A renormalized lower bound for a spin-½ chain with YXY, XX and XZ terms

Each site n ∈ ℤ has a spin ½, with Pauli matrices Xₙ, Yₙ, Zₙ, and

H = Σₙ [YₙXₙ₊₁Yₙ₊₂ − 0.5 XₙXₙ₊₁ + 1.5 XₙZₙ₊₁].

Bound the ground-state energy per site, e, by consistent marginals that a matrix-product tensor compresses.

Bounds are rounded outwards (lower ones down, upper ones up). Gaps come from the printed numbers.

Take the matrix-product state with A(↑) = [[4, −4], [4, −3]] and A(↓) = [[8, 2], [−2, −1]]. On the entries 11, 12, 22 of a symmetric M, its transfer map M → ΣAMAᵀ is [[80, 0, 20], [0, −40, 10], [20, −20, 10]], with leading eigenvalue 25 + 5√145 ≈ 85.21. Contracting with the left and right fixed points [[0.793, −0.017], [−0.017, 0.207]] and [[0.793, 0.017], [0.017, 0.207]] (shown rounded) gives ⟨YₙXₙ₊₁Yₙ₊₂⟩ = −0.18232, ⟨XₙXₙ₊₁⟩ = 0.33414 and ⟨XₙZₙ₊₁⟩ = −0.58775, so e ≤ −1.231. Bond dimension χ = 48 gives e ≤ −1.389. The best product state found has −1.041, which puts the correlation energy at about 0.348. Gaps to −1.389, in brackets below, are fractions of that.

Minimizing the energy over density matrices of a window whose left and right marginals agree gives e ≥ −1.829 on 3 sites (126%), −1.518 on 4 (37%), −1.460 on 5 (20%), −1.428 on 6 (11%) and −1.411 on 7 (6.3%), the last in 2 s.

Beyond six sites, keep only ω = (1⊗W⊗1)ρ(1⊗W⊗1)ᵀ, of side 4χ², where W sends the inner spins to the product of their matrices: ↑↑ → [[0, −4], [4, −7]], ↑↓ → [[40, 12], [38, 11]], ↓↑ → [[40, −38], [−12, 11]], ↓↓ → [[60, 14], [−14, −3]], and so on. If R and L multiply in one more spin's matrix on the right and on the left, the next length's ω′ ⪰ 0 has tr_right ω′ = (1⊗R)ω(1⊗R)ᵀ and tr_left ω′ = (L⊗1)ω(L⊗1)ᵀ. The true state meets all these conditions whatever the tensor, so each entry below is a lower bound on e. A column ends when it stalls, closes the gap or grows costly.

sites | side of ρ | the tensor above | a χ = 3 tensor with energy −1.308 | a χ = 4 tensor with energy −1.324
8 | 256 | −1.425 (10%), 0.1 s | −1.414 (7.2%), 0.4 s | −1.408 (5.5%), 2 s
12 | 4096 | −1.425 (10%), 0.3 s | −1.411 (6.3%), 1 s | −1.401 (3.4%), 8 s
16 | 65536 | not run | −1.411 (6.3%), 2 s | −1.401 (3.4%), 14 s
24 | 2²⁴ | not run | not run | −1.400 (3.2%), 30 s

Compression leaves a gap of 0.011 at best in this table, 2.0 times smaller than the 0.022 of seven full sites. A random χ = 2 tensor gives −1.427 (11%) on 12 sites. Altogether −1.400 ≤ e ≤ −1.389. The lower bound comes from the table's entry for 24 sites and χ = 4, and the upper from the state with χ = 48, by separate certificates that are not printed.

uncertified mean | optimum on 24 sites, χ = 4 | a trial state of large χ
YₙXₙ₊₁Yₙ₊₂ | −0.6196 | −0.6433
XₙXₙ₊₁ | 0.1818 | 0.1676
XₙZₙ₊₁ | −0.4596 | −0.4418